Bounds on the magnetization of the Hubbard model on a chain with four-rings, pentagons and three sites per cell at n = 1

Spin-½ electrons move on an infinite one-dimensional lattice with sites A, B and C in each cell. Each cell's bonds, with the far end's cell offset in brackets, are of three types:
  α: A–B, B–C
  β: A–C(1)
  γ: B–A(1), C–B(1)
Coordination numbers are 3 for A and C, and 4 for B.

  H = −Σ_bonds t T_ij + Σ_sites U d_i,

with T_ij = Σ_σ (c†_iσ c_jσ + h.c.), n_i = n_i↑ + n_i↓ and d_i = n_i↑ n_i↓. Here t = 1 and U = 8. There is n = 1 electron per site. Let m be twice the total Sᶻ per site, and e(m) the lowest energy per site at that m. How large can m be in a ground state, with and without a field term −b m?

Bounds are rounded outwards (lower ones down, upper ones up), the lines' intercepts down and trial values Φ up; a tiny safety margin can shift even round values. Percentages come from the printed numbers, and the percentage of saturation is rounded up.

Lower bounds come from Anderson's argument. In a symmetry-averaged state equivalent terms have equal means, so one cell of H − μ Σ n_i − 2bSᶻ has the same mean as any cluster operator h with the same total coefficient for each type of term. That mean is at least the lowest level of h over all particle numbers. The equivalent sites are A ~ C. The coefficients are optimized on the sites A0 B1 C1 B2, and then on A0 B0 C0 A1 B1 C1 A2, there with T_ij and S_i·S_j allowed on further pairs (S_i the spin at i), in 5 s a point. Sites are named by position, so B1 is site B of cell 1. Upper bounds are from matrix-product states of bond dimension up to 56. The gap between the two is given relative to the energy 0.421 that the lowest trial state gains over uncorrelated sites, filled at random so as to minimize just the on-site terms. These have energy 0.

At m = 1/9, with sites numbered from 1 as listed, the coefficients on four sites, at μ = 4 and b = 0.13, round to
  h = −2 T_23 − T_13 − 2 T_34 − 0.1 d_1 + 16.1 d_3 + 4 d_2 + 4 d_4 + 0.05 n_1 − 8.05 n_3 − 2 n_2 − 2 n_4 + 0.02 Sᶻ_1 − 0.54 Sᶻ_3 − 0.13 Sᶻ_2 − 0.13 Sᶻ_4.
With 0, 1, 2, … electrons the lowest levels are about 0.00, −9.50, −13.01, −14.474, −14.474, −14.474, −13.01, −9.50, 0.00. The proved minimum gives e ≥ [−14.4740 + 4 × 3 + 0.13 × 1/3]/3 ≥ −0.811.

At m = 7/9, the coefficients on four sites, at μ = 4 and b = 1.27, round to
  h = −2 T_23 − T_13 − 2 T_34 − 0.43 d_1 + 16.43 d_3 + 4 d_2 + 4 d_4 + 0.21 n_1 − 8.21 n_3 − 2 n_2 − 2 n_4 − 0.69 Sᶻ_1 − 4.39 Sᶻ_3 − 1.27 Sᶻ_2 − 1.27 Sᶻ_4.
The levels are about 0.00, −11.41, −14.04, −15.811, −15.812, −15.820, −14.05, −11.41, 0.00. The proved minimum gives e ≥ [−15.8202 + 4 × 3 + 1.27 × 7/3]/3 ≥ −0.286. A separate certificate, not shown, has less rounded coefficients, and its own minimum over all particle numbers gives −0.283.

The table's other lower bounds, including all those on 7 sites, come from separate certificates that are not shown. Unless stated otherwise, what follows uses the better lower bound in each row. Full polarization is m = 1. Each certificate holds at every m, as a line of slope b below e(m).
m | lower bound, 4 sites | lower bound, 7 sites | upper bound | gap | the better bound's line
0 | −0.817 | −0.678 | −0.421 | 61% | −0.678
1/9 | −0.811 | −0.662 | −0.414 | 59% | −0.694 + 0.286m
1/3 | −0.738 | −0.566 | −0.389 | 42% | −0.748 + 0.544m
5/9 | −0.566 | −0.420 | −0.305 | 27% | −0.877 + 0.821m
2/3 | −0.425 | −0.328 | −0.243 | 20% | −0.887 + 0.838m
7/9 | −0.283 | −0.223 | −0.167 | 13% | −1.002 + 1.001m
The fully polarized state is a single product state, with e(1) = 0 exactly.

Without a field, no line may lie above a trial energy at the ground state's m. Here the state with m = 0 reaches −0.421, so m ≤ (−0.421 + 0.877)/0.821 ≤ 0.56. That is 56% of saturation at most. By convexity and spin reversal e(0) is the minimum, so full polarization costs at least 0.000 + 0.421 = 0.421 and at most 0.000 + 0.678 = 0.678 per site. To beat the state with m = 7/9, saturation needs b ≥ (0.000 + 0.167)/(2/9) ≥ 0.751.

In a field, m minimizes e − bm. A line a + sm and a trial value Φ of e − bm then require a + (s − b)m ≤ Φ.
  At b = 0.2 the state with m = 1/3 reaches −0.455, so m ≤ (−0.455 + 0.887)/(0.838 − 0.2) ≤ 0.68.
  At b = 0.4 the state with m = 5/9 reaches −0.527, so m ≤ (−0.527 + 1.002)/(1.001 − 0.4) ≤ 0.80.
  At b = 0.6 the state with m = 2/3 reaches −0.643, so m ≤ (−0.643 + 1.002)/(1.001 − 0.6) ≤ 0.90.
  At b = 0.8 the state with m = 1 reaches −0.800, so m ≥ (−0.800 + 0.694)/(0.286 − 0.8) ≥ 0.20.

Convexity also brackets the field that holds a given m between chords (lower limits under 0.01 are left out):
  m = 1/9: b ≤ (−0.167 + 0.662)/(2/3) ≤ 0.75
  m = 1/3: b ≤ (0.000 + 0.566)/(2/3) ≤ 0.85
  m = 5/9: b ≤ (0.000 + 0.420)/(4/9) ≤ 0.95
  m = 2/3: b ≥ (−0.328 + 0.389)/(1/3) ≥ 0.18 and b ≤ (0.000 + 0.328)/(1/3) ≤ 0.99
  m = 7/9: b ≥ (−0.223 + 0.389)/(4/9) ≥ 0.37 and b ≤ (0.000 + 0.223)/(2/9) ≤ 1.01